Spin-polarized electrons in the n = 3 Landau level at ν = 1/5 with Thomas–Fermi repulsion: bounds in the thermodynamic limit

Spin-polarized electrons are restricted to the n = 3 Landau level of the infinite plane, at filling ν = 1/5. In units of the magnetic length ℓ and e²/ℓ, the potential's Fourier transform is 2πf(q)/q with f = q/(1 + q), the level's form factor is F(q) exp(−q²/4) with F = 1 − (3/2) q² + (3/8) q⁴ − (1/48) q⁶, and a uniform background cancels the q = 0 term. Bound e, the least energy per particle of a translation-invariant state.

Bounds are rounded outwards (lower ones down, upper ones up). Gaps come from the printed numbers.

A full level has the exchange energy −X, with X = ½∫ f F² exp(−q²/2) dq ≈ 0.144942 (rounded up), and uniform Hartree–Fock has e₀ = −νX ≈ −0.02899. Fourier components b_G of the local filling add Σ b_G² U(G)/(2ν), where U is the direct minus the exchange potential. These periodic states (the crystals are triangular), averaged over translations, bound e from above. Each shows its first shells with |b_G| > 0.002, with U at the unrounded G, and r collects the other shells and the rounding.
Stripes of wave number 0.9, G ≈ 0.90, 1.80, 2.70: e₀ + (5/2)·[2·0.187²·(−0.079) + 2·0.151²·(−0.035) + 2·0.101²·(−0.029) + r] ≤ −0.048, with r ≈ −0.00027.
Electron crystal, G ≈ 1.20, 2.09, 2.41: e₀ + (5/2)·[6·0.139²·(−0.036) + 6·0.067²·(−0.045) + 6·0.047²·(−0.036) + r] ≤ −0.044, with r ≈ −0.0002.
Two-electron bubbles, G ≈ 0.85, 1.48, 1.70: e₀ + (5/2)·[6·0.137²·(−0.080) + 6·0.053²·(−0.017) + 6·0.027²·(−0.029) + r] ≤ −0.05443, with r ≈ −0.000754.
Three-electron bubbles, G ≈ 0.70, 1.20, 1.39: e₀ + (5/2)·[6·0.136²·(−0.049) + 6·0.050²·(−0.036) + 6·0.023²·(−0.018) + r] ≤ −0.046, with r ≈ −0.001.

The pair projector on relative angular momentum m has the Fourier transform 4π L_m(q²) exp(−q²/2), with Laguerre's L_m. A positive-definite interaction costs at least its Hartree energy less its self-energy, which for that projector is ν − (−1)^m per particle. Pairs with even m don't occur, so their energies can be changed freely, and the others can be lowered. So add any pair energies w_m with w_m ≤ 0 for odd m and P(q) = f F² + 2q Σ w_m L_m(q²) ≥ 0 for q ≥ 0. Then e ≥ −X − (4/5) Σ_even w_m + (6/5) Σ_odd w_m.
With w₀, …, w₈ = −0.0471, 0, −0.0229, −0.0041, −0.0236, −0.0098, −0.0362, −0.0061, 0, Σ w_m L_m(x) = −0.1498 + 0.4614 x − 0.9459 x²/2! + 1.134 x³/3! − 0.8291 x⁴/4! + 0.3551 x⁵/5! − 0.0789 x⁶/6! + 0.0061 x⁷/7!, at x = q². An exact root count shows P ≥ 0, with local minima of 9.0×10⁻⁵ at q ≈ 0.93, 0.0019 at q ≈ 2.02, 0.0062 at q ≈ 3.13 and 1.7 at q ≈ 4.40. So e ≥ −0.144942 + (−4/5)·(−0.1298) + (6/5)·(−0.02) ≥ −0.06511.

The table gives nearly the best such bound, with w_m to six places, as more m are used, so its rows are separate certificates that can beat the more coarsely rounded working above. It also describes the dual optimum (uncertified): the rings where P = 0, which carry all its structure factor, and its pairs per particle in each channel, which would be 2/5 without correlations.
m ≤ | e ≥ | gap | first rings, q | pairs, m = 1, 3, … | time
0 | −0.14495 | 356% | – | – | 20 ms
2 | −0.14495 | 356% | – | – | 40 ms
4 | −0.14495 | 356% | – | – | 40 ms
6 | −0.14495 | 356% | – | – | 50 ms
8 | −0.06490 | 41% | 0.93, 2.02, 3.14 | 0.48, 0, 0, 0 | 0.1 s
12 | −0.05998 | 22% | 1.00, 1.96, 2.88 | 0.28, 0, 0, 0 | 0.3 s
20 | −0.05992 | 22% | 1.00, 1.94, 2.83 | 0.28, 0, 0, 0 | 0.4 s
32 | −0.05992 | 22% | 1.00, 1.95, 2.77 | 0.28, 0, 0, 0 | 0.8 s
So −0.05992 ≤ e ≤ −0.05443, with the lower bound from the row m ≤ 20, whose own certificate isn't printed. Gaps are shares of e₀ − (−0.05443) = 0.02544, and include the trial state's error.

Other fillings, with m ≤ 20:
ν | e ≥ | e ≤ | best state tried
1/6 | −0.05385 | −0.04713 | two-electron bubbles
1/4 | −0.06885 | −0.06038 | two-electron bubbles
1/3 | −0.08195 | −0.07140 | three-electron bubbles
2/5 | −0.09041 | −0.07779 | stripes of wave number 0.85
1/2 | −0.10161 | −0.08961 | stripes of wave number 0.85